The critical coupling of a confined well on the line

(a) A particle on the line is kept in |x| < 1, with ∂ψ/∂n = −ψ at |x| = 1. It has H = p² − λv, with ħ = 1 and v = |x|. Enclose the coupling λ₁ above which it has a negative level.
(b) As in (a), with v = x².
(c) As in (a), with v = |x|³.

Bounds are rounded outwards (lower ones down, upper ones up), and β is rounded up. Gaps and percentages come from the rounded numbers as printed.

(a) The lowest state f is even, so work on 0 < x < 1. The wall sets f′(1) = −f(1). Let G invert f ↦ −f″; here Gxⁿ = (n + 3 − xⁿ⁺²)/((n + 1)(n + 2)). Then 1/λ₁ is the top eigenvalue of the positive Birman–Schwinger operator K = Gv. The trace of K is (Gv)(0) = 2/3, so λ₁ ≥ 3/2 = 1.5.

For f > 0 and g = Kf, −g″ = vf, so Barta's inequality and the Rayleigh quotient of g give inf f/g ≤ λ₁ ≤ ∫vfg/∫vg². Integrals use ∫xⁿ = 1/(n + 1) with the weight.

With f = 3 − x², vf = 3x − x³ and g = (1/20)h, where h = 34 − 10x³ + x⁵.
  (34 − 10x³ + x⁵)(f/g − 8/5) = 28/5 − 20x² + 16x³ − 8x⁵/5 = (1 − x)²[x(1 − x)(24/5 + 8x/5) + 32x/5 + 28/5] ≥ 0
  ∫vfh = 51 − 17/2 − 6 + 13/7 − 1/9 = 4819/126
  ∫vh² = 578 − 136 + 68/7 + 25/2 − 2 + 1/12 = 38833/84
So λ₁ ≥ 8/5 = 1.6 and λ₁ ≤ 20·(4819/126)/(38833/84) < 1.654607.

By the trace, K's other eigenvalues are at most 2/3 − 116499/192760 ≤ 0.063 = β. This f has ∫vf² = 9/2 − 3/2 + 1/6 = 19/6, and Temple's inequality for K gives λ₁ ≥ (∫vfg − β∫vf²)/(∫vg² − β∫vfg) = (4819/2520 − 0.063·(19/6))/(38833/33600 − 0.063·(4819/2520)) > 1.654450.

So 1.654450 ≤ λ₁ ≤ 1.654607, a gap of 0.0095% of λ₁ itself. Numerically (uncertified) λ₁ ≈ 1.6545277. On the same scale the lower bounds 1.500000, 1.600000 and 1.654450 miss it by 9.3%, 3.3% and 0.0047%, and the upper by 0.0048%.

(b) The trace of K is (Gv)(0) = 5/12, so λ₁ ≥ 12/5 = 2.4.

With f = 3 − x², vf = 3x² − x⁴ and g = (1/60)h, where h = 61 − 15x⁴ + 2x⁶.
  (61 − 15x⁴ + 2x⁶)(f/g − 5/2) = 55/2 − 60x² + 75x⁴/2 − 5x⁶ = (1 − x²)²(55/2 − 5x²) ≥ 0
  ∫vfh = 61 − 61/5 − 45/7 + 7/3 − 2/11 = 51424/1155
  ∫vh² = 3721/3 − 1830/7 + 244/9 + 225/11 − 60/13 + 4/15 = 46041472/45045
So λ₁ ≥ 5/2 = 2.5 and λ₁ ≤ 60·(51424/1155)/(46041472/45045) < 2.61357.

By the trace, K's other eigenvalues are at most 5/12 − 359699/940095 ≤ 0.035 = β. This f has ∫vf² = 3 − 6/5 + 1/7 = 68/35, and Temple's inequality for K gives λ₁ ≥ (∫vfg − β∫vf²)/(∫vg² − β∫vfg) = (12856/17325 − 0.035·(68/35))/(2877592/10135125 − 0.035·(12856/17325)) > 2.61308.

So 2.61308 ≤ λ₁ ≤ 2.61357, a gap of 0.019% of λ₁ itself. Numerically (uncertified) λ₁ ≈ 2.613331. On the same scale the lower bounds 2.40000, 2.50000 and 2.61308 miss it by 8.2%, 4.3% and 0.0096%, and the upper by 0.0091%.

(c) The trace of K is (Gv)(0) = 3/10, so λ₁ ≥ 10/3 > 3.33333.

With f = 3 − x², vf = 3x³ − x⁵ and g = (1/420)h, where h = 298 − 63x⁵ + 10x⁷.
  (298 − 63x⁵ + 10x⁷)(f/g − 24/7) = 1668/7 − 420x² + 216x⁵ − 240x⁷/7 = (1 − x)²[(1668/7)(x + 1)² + x³(1 − x)(720/7 + 240x/7) + 72x³/7 + 396x²/7] ≥ 0
  ∫vfh = 447/2 − 149/3 − 21 + 93/11 − 10/13 = 137725/858
  ∫vh² = 22201 − 4172 + 5960/11 + 567/2 − 315/4 + 50/9 = 7437325/396
So λ₁ ≥ 24/7 > 3.42857 and λ₁ ≤ 420·(137725/858)/(7437325/396) < 3.58966.

By the trace, K's other eigenvalues are at most 3/10 − 552487/1983240 ≤ 0.022 = β. This f has ∫vf² = 9/4 − 1 + 1/8 = 11/8, and Temple's inequality for K gives λ₁ ≥ (∫vfg − β∫vf²)/(∫vg² − β∫vfg) = (3935/10296 − 0.022·(11/8))/(42499/399168 − 0.022·(3935/10296)) > 3.58896.

So 3.58896 ≤ λ₁ ≤ 3.58966, a gap of 0.020% of λ₁ itself. Numerically (uncertified) λ₁ ≈ 3.589326. On the same scale the lower bounds 3.33333, 3.42857 and 3.58896 miss it by 7.1%, 4.5% and 0.010%, and the upper by 0.0093%.